First hole band in a continuum model of alternately twisted trilayer MoTe₂ at 3.7°

Take a moiré period of 5.5 nm and a mass of 0.6 mₑ, rounded so that a wave p = (h, j), in reciprocal vectors 60° apart, costs 110|p|² = 110(h² + hj + j²) meV. Summing over g = (1, 0), (−1, 1), (0, −1), and with illustrative couplings, one valley's holes see −22 Σ cos(g·r + 90°) in layer 1, −44 Σ cos(g·r − 90°) in layer 2 and −22 Σ cos(g·r + 90°) in layer 3. Tunnelling out of layer 2 multiplies by −18 Σ exp(iq·r), over q = (−1/3, −1/3), (2/3, −1/3), (−1/3, 2/3). Bloch vector k has p = k + G + K in layers 1 and 3 and k + G − K in layer 2, with K = (1/3, 1/3). G is any reciprocal vector. With bands E₁(k) ≤ E₂(k) ≤ …, bound the first one's width W and the gap Δ = min E₂ − max E₁, and test whether the band is topological.

Bounds not marked as approximate are rounded outwards (lower ones down, upper ones up), scaled squared distances up and margins down. Percentages and bounds on W and Δ come from the printed numbers.

The potential is at least −114.4 and the tunnelling at most 76.4 in norm, so H ≥ 110|p|² − 190.8. Using that on the waves beyond a cutoff, in the Schur complement, gives a lower matrix to set against Ritz's. At Γ and ±K, combine each wave with its turns by 120°, which takes (1, 0) to (−1, 1), and by 240°, weighted by 1, ωᵐ and ω²ᵐ, with ω = exp(2πi/3). H conserves this rotation index m, and the waves with |p|² ≤ 1/3 give these small matrices:

k | m | layer: diagonal entry | size of coupling | lowest level ≤ | with more waves
Γ | 0 | 1: 110/3 − 22 cos 90° = 110/3; 2: 110/3 − 44 cos 90° = 110/3; 3: 110/3 − 22 cos 90° = 110/3 | 36, 36 | −14.2 | [−19.8, −19.7]
Γ | 1 | 1: 110/3 − 22 cos 210° ≈ 55.72; 2: 110/3 − 44 cos 210° ≈ 74.77; 3: 110/3 − 22 cos 210° ≈ 55.72 | 18, 18 | 38.1 | [14.7, 14.8]
Γ | 2 | 1: 110/3 − 22 cos 330° ≈ 17.61; 2: 110/3 − 44 cos 330° ≈ −1.44; 3: 110/3 − 22 cos 330° ≈ 17.61 | 18, 18 | −19.0 | [−25.7, −25.6]
K | 0 | 1: 110/3 − 22 cos 90° = 110/3; 2: 0; 3: 110/3 − 22 cos 90° = 110/3 | 18√3, 18√3 | −29.4 | [−44.0, −43.9]
K | 1 | 1: 110/3 − 22 cos 330° ≈ 17.61; 3: 110/3 − 22 cos 330° ≈ 17.61 | 0 | 17.7 | [4.5, 4.6]
K | 2 | 1: 110/3 − 22 cos 210° ≈ 55.72; 3: 110/3 − 22 cos 210° ≈ 55.72 | 0 | 55.8 | [26.0, 26.1]
−K | 0 | 1: 0; 2: 110/3 − 44 cos 90° = 110/3; 3: 0 | 18√3, 18√3 | −29.4 | [−35.7, −35.6]
−K | 1 | 2: 110/3 − 44 cos 330° ≈ −1.44 | – | −1.4 | [−21.9, −21.8]
−K | 2 | 2: 110/3 − 44 cos 210° ≈ 74.77 | – | 74.8 | [31.5, 31.6]

In the whole zone |k| ≤ 1/√3, and one lower matrix serves for all levels below 6 if the omitted waves lie higher:

waves | omitted waves at least | upper − lower for E₁ and E₂ at the corners
36 | 110(√(13/3) − 1/√3)² − 190.8 ≈ 58 | up to about 8.0
63 | 110(√(19/3) − 1/√3)² − 190.8 ≈ 223 | up to about 0.16
108 | 110(√(31/3) − 1/√3)² − 190.8 ≈ 574 | up to about 0.00073

The rotations and a mirror with complex conjugation leave 1/6 of the zone, a triangle with corners Γ = (0, 0), K′ = (2/3, −1/3) and K = (1/3, 1/3) (K′ is equivalent to −K). Cut it into cells, and let μ ≤ E₁ be the lower matrix's least eigenvalue. For any point c, μ − 110|k − c|² is concave in k, so its least value at the corners bounds the whole cell. With rounded entries, four triangles give E₁ ≥ −47.0:

corners | μ there | c | 110 × squared distance to c | least difference
Γ, (1/3, −1/6), (1/6, 1/6) | −25.7, −34.1, −38.3 | (0.21, 0.08) | 7.5, 5.1, 0.7 | −39.2
(1/6, 1/6), (1/3, −1/6), K | −38.3, −34.1, −44.0 | (0.33, 0.17) | 3.0, 12.4, 3.0 | −47.0
(1/3, −1/6), (1/2, 0), K | −34.1, −39.7, −44.0 | (0.33, 0.17) | 12.4, 3.2, 3.0 | −47.0
(1/3, −1/6), K′, (1/2, 0) | −34.1, −35.7, −39.7 | (0.53, −0.09) | 6.6, 5.0, 0.7 | −40.7

From above, freeze each cell's lowest state at its centre. Its energy is convex in k, so the corners prove E₁ ≤ −22.3:

corners | frozen state's energy there
Γ, (1/6, −1/12), (1/6, 1/6) | −22.3, −27.5, −35.2
(1/6, −1/12), (1/3, −1/6), (1/6, 1/6) | −28.3, −31.2, −33.8
(1/6, 1/6), (1/3, −1/6), K | −37.6, −25.5, −40.6
(1/3, −1/6), K′, K | −29.8, −26.5, −33.1

E₂ is bounded from below like E₁, after adding to the lower matrix a large multiple of the projector on the centre's lowest state, which has rank one. Conversely, E₁ ≤ −43.920 at K, E₁ ≥ −25.669 at Γ and E₂ ≤ −21.896 at K′, so Δ ≤ 3.773 and W ≥ 18.251. The slack is the distance to that, as a share of it. Now bisect the worst cell repeatedly, each half keeping its parent's bound if that is better. Here the corner values and distances aren't rounded.

triangles, at most | min E₁ ≥ | max E₁ ≤ | min E₂ ≥ | W ≤ | slack | time
4 | −46.8 | −22.3 | −24.3 | 24.5 | 34% | 0.3 s
16 | −43.939 | −25.664 | −21.931 | 18.275 | 0.13% | 1.3 s

So 18.251 ≤ W ≤ 18.275 and 3.733 ≤ Δ ≤ 3.773 meV. The band is isolated, with Δ/W ≥ 0.20, and has m = 2, 0 and 0 at Γ, K and −K. Up to sign, their sum is the Chern number modulo 3, so it isn't zero.

As the bias (half of which is added to layer 1, and half taken from the last layer) varies from its 0 meV, these are the lowest state's m and the least margin by which it lies below the next:

bias | Γ | K | −K
0 | 2, by 5.8 | 0, by 48 | 0, by 13
5 | 2, by 5.9 | 0, by 47 | 0, by 13
15 | 2, by 5.6 | 0, by 44 | 0, by 14
40 | 2, by 4.4 | 0, by 34 | 0, by 21
80 | 2, by 3.6 | 0, by 18 | 0, by 35